Certifying the spin gap of a ring of 5 sites in the attractive Hubbard model

The five sites have one orbital each, and the five bonds are 1–2–3–4–5 and 1–5. The Hamiltonian is H = −t Σ hᵢⱼ + U Σ nᵢ↑nᵢ↓, where hᵢⱼ = Σσ (c†ᵢσ cⱼσ + h.c.) hops along a bond. Here t = −1 and U = −2, so energies are in units of |t|.

For five electrons in this finite lattice model, E(S) is the lowest energy with total spin S. Which spin lies lowest, and by how much?

Bounds are rounded outwards (lower ones down, upper ones up, after a tiny safety margin that can shift even round values). Gaps and percentages come from the rounded numbers.

The one-electron levels are −1.618 (twice), 0.618 (twice) and 2, so five free electrons leave an open shell, with one in the two orbitals at 0.618.

S | multiplets | free electrons | E(S) ≤ (numerical eigenvector)
1/2 | 75 | −5.85 | −8.576
3/2 | 24 | −3.62 | −5.368
5/2 | 1 | 0.00 | 0.001

The trial states suggest Δ = E(3/2) − E(1/2) ≈ 3.208, but a positive lower bound on Δ needs a lower bound on E(3/2) above −8.576. We minimize ⟨H⟩ over moments for which ⟨A†B⟩ is a positive semidefinite matrix, and verify the dual solution in interval arithmetic. The sector enters as ⟨A†Z⟩ = 0 for Z = Σnᵢ − 5 and the total Sᶻ − S and S⁺, which annihilate a multiplet's top state. Operators that lead to an impossible sector are set to annihilate the state. Moments are averaged over the 10 permutations of the sites that preserve H. Rung 0 draws A and B from 1, cᵢσ, nᵢ, nᵢ↑nᵢ↓, cᵢ↑cᵢ↓ and the spins Sᵢ, and each later rung adds a family, all together with adjoints, spin-rotated images and i ↔ j.

rung | added | moments | seconds | E(1/2) ≥ | E(3/2) ≥ | Δ ≥ | Δ ≤
0 | – | 23 and 23 | 0.06 | −9.855 | −5.619 | 2.957 | 4.487
1 | nᵢ↓cᵢ↑ on the 5 sites | 31 and 31 | 0.07 | −8.897 | −5.446 | 3.130 | 3.529
2 | c†ⱼ↓cᵢ↑cᵢ↓ on the 5 bonds | 54 and 54 | 0.1 | −8.799 | −5.431 | 3.145 | 3.431
3 | nᵢcⱼ↑ on the 5 bonds | 85 and 85 | 0.1 | −8.681 | −5.396 | 3.180 | 3.313
4 | c†c and cc on all 10 pairs (the D, Q and G conditions) | 122 and 122 | 0.4 | −8.629 | −5.369 | 3.207 | 3.261
5 | c†ₖ↓cᵢ↑cᵢ↓ on the 5 pairs i, k two bonds apart | 145 and 145 | 0.3 | −8.615 | −5.369 | 3.207 | 3.247
6 | nᵢcₖ↑ on the 5 pairs i, k two bonds apart | 155 and 155 | 0.4 | −8.608 | −5.369 | 3.207 | 3.240

Rung 0 is the first to prove Δ > 0, and the last bracket is 1.0% as wide as the expected gap. For the other spins, a certified diagonalization gives E(5/2) ≥ −0.001. So the ground state is a doublet, and these bounds put every other spin at least 3.207 higher. Here the sectors are small enough for verified Cholesky factorizations of H − E. With the numerical eigenvectors they give −8.5770 ≤ E(1/2) ≤ −8.5769 and −5.3682 ≤ E(3/2) ≤ −5.3681, so 3.2087 ≤ Δ ≤ 3.2089. The differences of each rung's two lower bounds, 3.451, 3.368, 3.285, 3.260, 3.246 and 3.239 from rung 1 on, are only estimates. At rung 6, a rotation-invariant mixture with only ⟨S²⟩ ≥ 15/4 has 76 moments and gives E(3/2) ≥ −5.767, a loss of 0.398. Keeping Sᶻ = 3/2 but dropping the condition on S⁺ gives −5.369, with no loss at these digits.

Some uncertified moments at rung 6, beside the symmetry-averaged trial states', are:

moment | S = 1/2, optimum | S = 1/2, trial | S = 3/2, optimum | S = 3/2, trial
⟨Sᶻ₁⟩ | 0.100 | 0.100 | 0.300 | 0.300
⟨h₁₂⟩ | −1.106 | −1.113 | −0.703 | −0.703
electrons per orbital at −1.618 | 1.942 | 1.950 | 1.494 | 1.494
electrons per orbital at 0.618 | 0.536 | 0.528 | 0.978 | 0.978
electrons per orbital at 2.000 | 0.045 | 0.045 | 0.056 | 0.056

For other values of U the first rungs give these lower bounds on Δ.

U | E(1/2) ≤ | E(3/2) ≤ | difference | rung 1 | rung 2 | rung 3 | rung 4 | rung 5 | rung 6
−8 | −19.036 | −11.187 | 7.849 | 7.659 | 7.686 | 7.756 | 7.848 | 7.848 | 7.848
1 | −4.747 | −2.878 | 1.869 | 1.771 | 1.808 | 1.840 | 1.868 | 1.868 | 1.868
2 | −3.840 | −2.285 | 1.555 | 1.274 | 1.365 | 1.458 | 1.554 | 1.554 | 1.554
4 | −2.600 | −1.519 | 1.081 | 0.677 | 0.788 | 0.921 | 1.080 | 1.080 | 1.080
8 | −1.477 | −0.858 | 0.619 | 0.328 | 0.392 | 0.506 | 0.618 | 0.618 | 0.618
16 | −0.768 | −0.446 | 0.322 | 0.199 | 0.217 | 0.267 | 0.321 | 0.321 | 0.321